Keeping one direction of a positive remainder for a hindered plane rotor

(a) A plane rotor has H = −d²/dθ² + V with V = 4 cos θ + (1/4) cos 2θ, on 2π-periodic functions and in units of its rotational constant. E₀ is its lowest energy among states odd in θ. Compare V with a solvable potential, then improve that bound by the Cauchy–Schwarz inequality.
(b) As in (a), with V = 4 cos θ + cos 2θ.
(c) As in (a), with V = 4 cos θ + 4 cos 2θ.

Bounds are rounded outwards (lower ones down, upper ones up). Percentages come from the rounded numbers as printed.

(a) Writing ψ = f(θ) sin θ turns H into −∇² + V on f, where ∇²f = f″ + 2f′ cot θ, with weight sin²θ, and V gains the constant 1. With c = cos θ ∈ [−1, 1] and the constant 1 included, V = c²/2 + 4c + 3/4.

Without V, H₀ has the levels n(n + 2), with φ = 1 at energy e₀ = 0 and a gap Δ = 3 above it. The remainder P = V + 11/4 is nonnegative,
  V + 11/4 = c²/2 + 4c + 7/2 = (c + 1)(c/2 + 7/2) ≥ 0
and dropping it gives E₀ ≥ −11/4.

Keep instead P ≥ |Pφ⟩⟨Pφ|/⟨P⟩ and H₀ ≥ e₀ + Δ(1 − |φ⟩⟨φ|). Their sum exceeds e₀ by at least the lower eigenvalue δ of a 2 × 2 matrix on the span of φ and Pφ, with trace Δ + ⟨P²⟩/⟨P⟩ and determinant Δ⟨P⟩. Averaging over the normalized measure, ⟨cⁿ⁺²⟩/⟨cⁿ⟩ = (n + 1)/(n + 4) and odd moments vanish, so ⟨c²⟩ = 1/4 and ⟨c⁴⟩ = 1/8. Then
  ⟨P⟩ = ⟨c²/2 + 4c + 7/2⟩ = 1/8 + 7/2 = 29/8
  ⟨P²⟩ = ⟨c⁴/4 + 4c³ + 39c²/2 + 28c + 49/4⟩ = 1/32 + 39/8 + 49/4 = 549/32
  trace = 3 + (549/32)/(29/8) = 897/116 and determinant = 87/8
so E₀ ≥ −11/4 + δ = −11/4 + 897/232 − √((897/232)² − 87/8) > −0.91. From above, φ itself gives E₀ ≤ −11/4 + 29/8 = 7/8 < 0.88.

Take f = 1 − 2c + c², so that f′ = (2 − 2c) sin θ. With ⟨c⁶⟩ = 5/64 as well,
  norm = ⟨c⁴ − 4c³ + 6c² − 4c + 1⟩ = 1/8 + 3/2 + 1 = 21/8
  kinetic = ⟨−4c⁴ + 8c³ − 8c + 4⟩ = −1/2 + 4 = 7/2
  potential = ⟨c⁶/2 + 2c⁵ − 49c⁴/4 + 19c³ − 11c² + c + 3/4⟩ = 5/128 − 49/32 − 11/4 + 3/4 = −447/128
and E₀ ≤ (7/2 − 447/128)/(21/8) = 1/336 < 0.003.

So −0.91 ≤ E₀ ≤ 0.003, a gap of 26% of the height above the bottom of the well (3.58). Numerically (uncertified) E₀ ≈ −0.170. On the same scale the lower bounds −2.75 and −0.91 miss it by 72% and 21%, and the upper bounds 0.88 and 0.003 by 29% and 4.8%. The projection recovers 71% of what dropping P lost. Temple's inequality can't use this φ and this gap, because ⟨P⟩ ≥ Δ.

(b) With c = cos θ ∈ [−1, 1] and the constant 1 included, V = 2c² + 4c.

Without V, H₀ has the levels n(n + 2), with φ = 1 at energy e₀ = 0 and a gap Δ = 3 above it. The remainder P = V + 2 is nonnegative,
  V + 2 = 2c² + 4c + 2 = 2(c + 1)² ≥ 0
and dropping it gives E₀ ≥ −2.

Averaging over the normalized measure, ⟨cⁿ⁺²⟩/⟨cⁿ⟩ = (n + 1)/(n + 4) and odd moments vanish, so ⟨c²⟩ = 1/4 and ⟨c⁴⟩ = 1/8. Then
  ⟨P⟩ = ⟨2c² + 4c + 2⟩ = 1/2 + 2 = 5/2
  ⟨P²⟩ = ⟨4c⁴ + 16c³ + 24c² + 16c + 4⟩ = 1/2 + 6 + 4 = 21/2
  trace = 3 + (21/2)/(5/2) = 36/5 and determinant = 15/2
so E₀ ≥ −2 + δ = −2 + 18/5 − √((18/5)² − 15/2) = 8/5 − √546/10 > −0.74. From above, φ itself gives E₀ ≤ −2 + 5/2 = 1/2 = 0.5.

Take f = 1 − c + c²/2, so that f′ = (1 − c) sin θ. With ⟨c⁶⟩ = 5/64 as well,
  norm = ⟨c⁴/4 − c³ + 2c² − 2c + 1⟩ = 1/32 + 1/2 + 1 = 49/32
  kinetic = ⟨−c⁴ + 2c³ − 2c + 1⟩ = −1/8 + 1 = 7/8
  potential = ⟨c⁶/2 − c⁵ + 4c³ − 6c² + 4c⟩ = 5/128 − 3/2 = −187/128
and E₀ ≤ (7/8 − 187/128)/(49/32) = −75/196 < −0.38.

So −0.74 ≤ E₀ ≤ −0.38, a gap of 14% of the height above the bottom of the well (2.58). Numerically (uncertified) E₀ ≈ −0.425. On the same scale the lower bounds −2.00 and −0.74 miss it by 61% and 12%, and the upper bounds 0.50 and −0.38 by 36% and 1.7%. The projection recovers 80% of what dropping P lost.

(c) With c = cos θ ∈ [−1, 1] and the constant 1 included, V = 8c² + 4c − 3.

Without V, H₀ has the levels n(n + 2), with φ = 1 at energy e₀ = 0 and a gap Δ = 3 above it. The remainder P = V + 7/2 is nonnegative,
  V + 7/2 = 8c² + 4c + 1/2 = 8(c + 1/4)² ≥ 0
and dropping it gives E₀ ≥ −7/2.

Averaging over the normalized measure, ⟨cⁿ⁺²⟩/⟨cⁿ⟩ = (n + 1)/(n + 4) and odd moments vanish, so ⟨c²⟩ = 1/4 and ⟨c⁴⟩ = 1/8. Then
  ⟨P⟩ = ⟨8c² + 4c + 1/2⟩ = 2 + 1/2 = 5/2
  ⟨P²⟩ = ⟨64c⁴ + 64c³ + 24c² + 4c + 1/4⟩ = 8 + 6 + 1/4 = 57/4
  trace = 3 + (57/4)/(5/2) = 87/10 and determinant = 15/2
so E₀ ≥ −7/2 + δ = −7/2 + 87/20 − √((87/20)² − 15/2) = 17/20 − √4569/20 > −2.53. From above, φ itself gives E₀ ≤ −7/2 + 5/2 = −1.

Take f = 1 − c/2 − c²/2, so that f′ = (c + 1/2) sin θ. With ⟨c⁶⟩ = 5/64 as well,
  norm = ⟨c⁴/4 + c³/2 − 3c²/4 − c + 1⟩ = 1/32 − 3/16 + 1 = 27/32
  kinetic = ⟨−c⁴ − c³ + 3c²/4 + c + 1/4⟩ = −1/8 + 3/16 + 1/4 = 5/16
  potential = ⟨2c⁶ + 5c⁵ − 19c⁴/4 − 25c³/2 + 25c²/4 + 7c − 3⟩ = 5/32 − 19/32 + 25/16 − 3 = −15/8
and E₀ ≤ (5/16 − 15/8)/(27/32) = −50/27 < −1.85.

So −2.53 ≤ E₀ ≤ −1.85, a gap of 26% of the height above the bottom of the well (2.61). Numerically (uncertified) E₀ ≈ −1.893. On the same scale the lower bounds −3.50 and −2.53 miss it by 62% and 24%, and the upper bounds −1.00 and −1.85 by 34% and 1.6%. The projection recovers 60% of what dropping P lost.